An angle-dependent inverse-square term in three dimensions

(a) In polar coordinates in three dimensions, let K = −∇² + r² + V(θ)/r² with V = 5 − 2 cos θ − (1/4) cos²θ − 4 cos³θ (ħ²/2m = 1). Decide whether K is bounded below, and if so enclose its lowest energy E₀.
(b) As in (a), with V = 6 − 2 cos θ − 2 cos²θ − 4 cos³θ.
(c) As in (a), with V = 7 − 2 cos θ − 4 cos²θ − 4 cos³θ.

Bounds are rounded outwards (lower ones down, upper ones up). Gaps and percentages come from the rounded numbers as printed.

(a) Let Λ be the lowest level of the angular operator H = L² + V. The radial problem has Λ/r², so by Hardy's inequality K is bounded below if Λ > −1/4, and not if Λ < −1/4. The ground state of H has no node, so work among functions of θ alone. The angular Laplacian is Δψ = ψ″ + ψ′ cot θ, with weight sin θ. With c = cos θ ∈ [−1, 1], V = −4c³ − c²/4 − 2c + 5.

For real W(θ), integrating ‖ψ′ + Wψ‖² by parts gives H = A†A + U, with A = d/dθ + W and U = V + div W − W², where div W = W′ + W cot θ. As A†A ≥ 0, Λ ≥ inf U, and a number lies under U if the difference can be written with no negative term. With W = ac sin θ, U = a²c⁴ − 4c³ + (−a² + 3a − 1/4)c² − 2c + 5 − a, and inf U is largest near a = 1.82. For W = 2c sin θ,
  div W = 6c² − 2 and W² = 4c² − 4c⁴
  U = 4c⁴ − 4c³ + 7c²/4 − 2c + 3
  U − 81/40 = 4c⁴ − 4c³ + 7c²/4 − 2c + 39/40 = 4(c² − c/2 − 1/8)² + (7/4)(c − 5/7)² + 11/560 ≥ 0
so Λ ≥ 81/40 > 2.02.

Take ψ = 1 + 2c + c², so that ψ′ = (−2c − 2) sin θ. Averaging over the normalized measure, ⟨cⁿ⁺²⟩/⟨cⁿ⟩ = (n + 1)/(n + 3) and odd moments vanish, so ⟨c²⟩ = 1/3, ⟨c⁴⟩ = 1/5 and ⟨c⁶⟩ = 1/7. Then
  norm = ⟨c⁴ + 4c³ + 6c² + 4c + 1⟩ = 1/5 + 2 + 1 = 16/5
  kinetic = ⟨−4c⁴ − 8c³ + 8c + 4⟩ = −4/5 + 4 = 16/5
  potential = ⟨−4c⁷ − 65c⁶/4 − 27c⁵ − 41c⁴/2 + 3c³ + 87c²/4 + 18c + 5⟩ = −65/28 − 41/10 + 29/4 + 5 = 204/35
and Λ ≤ (16/5 + 204/35)/(16/5) = 79/28 < 2.83.

So K is bounded below. Its Friedrichs extension has E₀ = 2(1 + √(Λ + 1/4)), which increases with Λ: E₀ ≥ 2(1 + √(91/40)) = 2 + √910/10 > 5.01 and E₀ ≤ 2(1 + √(43/14)) = 2 + √602/7 < 5.51.

So 5.01 ≤ E₀ ≤ 5.51, a gap of 9.2% of E₀ itself. Numerically (uncertified) E₀ ≈ 5.427. On the same scale the lower bound misses it by 7.7%, and the upper by 1.5%.

(b) With c = cos θ ∈ [−1, 1], V = −4c³ − 2c² − 2c + 6.

With W = ac sin θ, U = a²c⁴ − 4c³ + (−a² + 3a − 2)c² − 2c + 6 − a, and inf U is largest near a = 2.19. For W = 2c sin θ,
  div W = 6c² − 2 and W² = 4c² − 4c⁴
  U = 4c⁴ − 4c³ − 2c + 4
  U − 19/10 = 4c⁴ − 4c³ − 2c + 21/10 = 4(c² − c/2 − 3/8)² + 2(c − 7/8)² + 1/160 ≥ 0
so Λ ≥ 19/10 = 1.9.

Take ψ = 1 + 3c + 3c², so that ψ′ = (−6c − 3) sin θ. Averaging over the normalized measure, ⟨cⁿ⁺²⟩/⟨cⁿ⟩ = (n + 1)/(n + 3) and odd moments vanish, so ⟨c²⟩ = 1/3, ⟨c⁴⟩ = 1/5 and ⟨c⁶⟩ = 1/7. Then
  norm = ⟨9c⁴ + 18c³ + 15c² + 6c + 1⟩ = 9/5 + 5 + 1 = 39/5
  kinetic = ⟨−36c⁴ − 36c³ + 27c² + 36c + 9⟩ = −36/5 + 9 + 9 = 54/5
  potential = ⟨−36c⁷ − 90c⁶ − 114c⁵ − 36c⁴ + 62c³ + 76c² + 34c + 6⟩ = −90/7 − 36/5 + 76/3 + 6 = 1184/105
and Λ ≤ (54/5 + 1184/105)/(39/5) = 2318/819 < 2.84.

So K is bounded below. Its Friedrichs extension has E₀ = 2(1 + √(Λ + 1/4)), which increases with Λ: E₀ ≥ 2(1 + √(43/20)) = 2 + √215/5 > 4.93 and E₀ ≤ 2(1 + √(10091/3276)) = 2 + √918281/273 < 5.52.

So 4.93 ≤ E₀ ≤ 5.52, a gap of 11% of E₀ itself. Numerically (uncertified) E₀ ≈ 5.385. On the same scale the lower bound misses it by 8.4%, and the upper by 2.5%.

(c) With c = cos θ ∈ [−1, 1], V = −4c³ − 4c² − 2c + 7.

With W = ac sin θ, U = a²c⁴ − 4c³ + (−a² + 3a − 4)c² − 2c + 7 − a, and inf U is largest near a = 2.55. For W = (5c/2) sin θ,
  div W = 15c²/2 − 5/2 and W² = 25c²/4 − 25c⁴/4
  U = 25c⁴/4 − 4c³ − 11c²/4 − 2c + 9/2
  U − 25/16 = 25c⁴/4 − 4c³ − 11c²/4 − 2c + 47/16 = (25/4)(c² − 8c/25 − 5/12)² + (176/97)(c − 97/96)² + 227c²/58200 ≥ 0
so Λ ≥ 25/16 > 1.56.

Take ψ = 1 + 4c + 4c², so that ψ′ = (−8c − 4) sin θ. Averaging over the normalized measure, ⟨cⁿ⁺²⟩/⟨cⁿ⟩ = (n + 1)/(n + 3) and odd moments vanish, so ⟨c²⟩ = 1/3, ⟨c⁴⟩ = 1/5 and ⟨c⁶⟩ = 1/7. Then
  norm = ⟨16c⁴ + 32c³ + 24c² + 8c + 1⟩ = 16/5 + 8 + 1 = 61/5
  kinetic = ⟨−64c⁴ − 64c³ + 48c² + 64c + 16⟩ = −64/5 + 16 + 16 = 96/5
  potential = ⟨−64c⁷ − 192c⁶ − 256c⁵ − 80c⁴ + 140c³ + 148c² + 54c + 7⟩ = −192/7 − 16 + 148/3 + 7 = 271/21
and Λ ≤ (96/5 + 271/21)/(61/5) = 3371/1281 < 2.64.

So K is bounded below. Its Friedrichs extension has E₀ = 2(1 + √(Λ + 1/4)), which increases with Λ: E₀ ≥ 2(1 + √(29/16)) = 2 + √29/2 > 4.69 and E₀ ≤ 2(1 + √(14765/5124)) < 5.40.

So 4.69 ≤ E₀ ≤ 5.40, a gap of 14% of E₀ itself. Numerically (uncertified) E₀ ≈ 5.197. On the same scale the lower bound misses it by 9.8%, and the upper by 3.9%.